Sharing the kinetic energy among the terms of the potential 2r³ + r⁴

In the continuum in three dimensions, H = −∇² + V(r) (ħ = 1, mass ½), with V(r) = 2r³ + r⁴. Bound the lowest level E for ℓ = 0, ℓ = 4 and ℓ = 6 by splitting H into two one-term problems. Errors, in brackets, are relative to the kinetic energy.

Bounds are rounded outwards (lower ones down, upper ones up), and the scaled levels ε are rounded down. Errors come from the printed numbers.

Give each term a share x of T = −∇². The lowest level of a sum is at least the sum of the lowest levels, which by scaling are 2^(2/5) x^(3/5) ε for 2r³ and x^(2/3) ε for r⁴. Each ε is the level for coefficients of unit size. It depends on λ, where the centrifugal term is (λ² − ¼)/r². Validated node counts bound ε from below. The best shares make ⟨T⟩ equal in the pieces' own ground states. Next, λ²/r² can have its own shares y, so that a piece's kinetic part is proportional to x(−d²/dr² − 1/(4r²)) + yλ²/r², and its own λ is λ√(y/x). The best y make the pieces agree on ⟨1/r²⟩ too. Moments are uncertified, as is a piece's slack, which is its energy in the true state minus its lowest level. Errors are measured from the middle of the true level's interval.

For ℓ = 0, λ = 0.5, and the true level has 5.41736 < E < 5.41737, ⟨T⟩ ≈ 3.39 and ⟨1/r²⟩ ≈ 4.20. With ε = 3.45056 and 3.79967, equal shares give 3.0039 + 2.3936, or E ≥ 5.397 (0.60%), and ⟨T⟩ ≈ 3.60 and 3.19. Shares 0.583 and 0.417 give 3.29384 + 2.12082, or E ≥ 5.4146 (0.082%), with ⟨T⟩ ≈ 3.39 and 3.39, and ⟨1/r²⟩ ≈ 4.27 and 4.09. With both kinds of share:
term | x | y | own λ | ε | level | ⟨1/r²⟩ | share of slack
2r³ | 0.57 | 0.602 | 0.51384 | 3.48669 | 3.28360 | 4.20 | 45%
r⁴ | 0.43 | 0.398 | 0.48104 | 3.74179 | 2.13169 | 4.20 | 55%
This sums to E ≥ 5.4152 (0.064%), so y removes 22% of the error. The radial function exp(−½(r/b)²) has ⟨H⟩ ≈ 1.5/b² + 4.51352b³ + 3.75b⁴. At b = 0.663 that is 3.4124 + 1.3154 + 0.7246, so E ≤ 5.453 (1.1%). The radial function exp(−½(r/b)^2.3) has ⟨H⟩ ≈ 1.874426/b² + 3.209154b³ + 2.32226b⁴. At b = 0.743 that is 3.39540 + 1.31631 + 0.70773, so E ≤ 5.4195 (0.063%).

For ℓ = 4, λ = 4.5, and the true level has 25.68940 < E < 25.68941, ⟨T⟩ ≈ 16.2 and ⟨1/r²⟩ ≈ 0.637. With ε = 15.5358 and 19.3012, equal shares give 13.52470 + 12.15899, or E ≥ 25.6836 (0.036%), and ⟨T⟩ ≈ 16.2 and 16.2. Shares 0.501 and 0.499 give 13.5409226 + 12.1427767, or E ≥ 25.6836 (0.036%), with ⟨T⟩ ≈ 16.2 and 16.2, and ⟨1/r²⟩ ≈ 0.643 and 0.632. With both kinds of share:
term | x | y | own λ | ε | level | ⟨1/r²⟩
2r³ | 0.47 | 0.509 | 4.6830 | 16.146 | 13.54365 | 0.637
r⁴ | 0.53 | 0.491 | 4.3313 | 18.5433 | 12.14426 | 0.638
This sums to E ≥ 25.6879 (0.0093%), so y removes 74% of the error. The radial function r⁴ exp(−½(r/b)^2.3) has ⟨H⟩ ≈ 7.872648/b² + 16.01822b³ + 17.21232b⁴. At b = 0.697 that is 16.20523 + 5.42391 + 4.06229, so E ≤ 25.6915 (0.013%).

For ℓ = 6, λ = 6.5, and the true level has 37.66847 < E < 37.66848, ⟨T⟩ ≈ 23.8 and ⟨1/r²⟩ ≈ 0.479. With ε = 22.4001 and 28.8151, equal shares give 19.5004 + 18.1524, or E ≥ 37.652 (0.069%), and ⟨T⟩ ≈ 23.4 and 24.2. Shares 0.477 and 0.523 give 18.95715 + 18.70487, or E ≥ 37.6620 (0.027%), with ⟨T⟩ ≈ 23.8 and 23.8, and ⟨1/r²⟩ ≈ 0.482 and 0.476. With both kinds of share:
term | x | y | own λ | ε | level | ⟨1/r²⟩
2r³ | 0.44 | 0.483 | 6.8102 | 23.5001 | 18.94756 | 0.479
r⁴ | 0.56 | 0.517 | 6.2455 | 27.5533 | 18.71970 | 0.479
This sums to E ≥ 37.6672 (0.0054%), so y removes 80% of the error. The radial function r⁶ exp(−½(r/b)^2.3) has ⟨H⟩ ≈ 11.13614/b² + 23.765b³ + 28.6136b⁴. At b = 0.683 that is 23.87225 + 7.57181 + 6.22666, so E ≤ 37.6708 (0.0098%).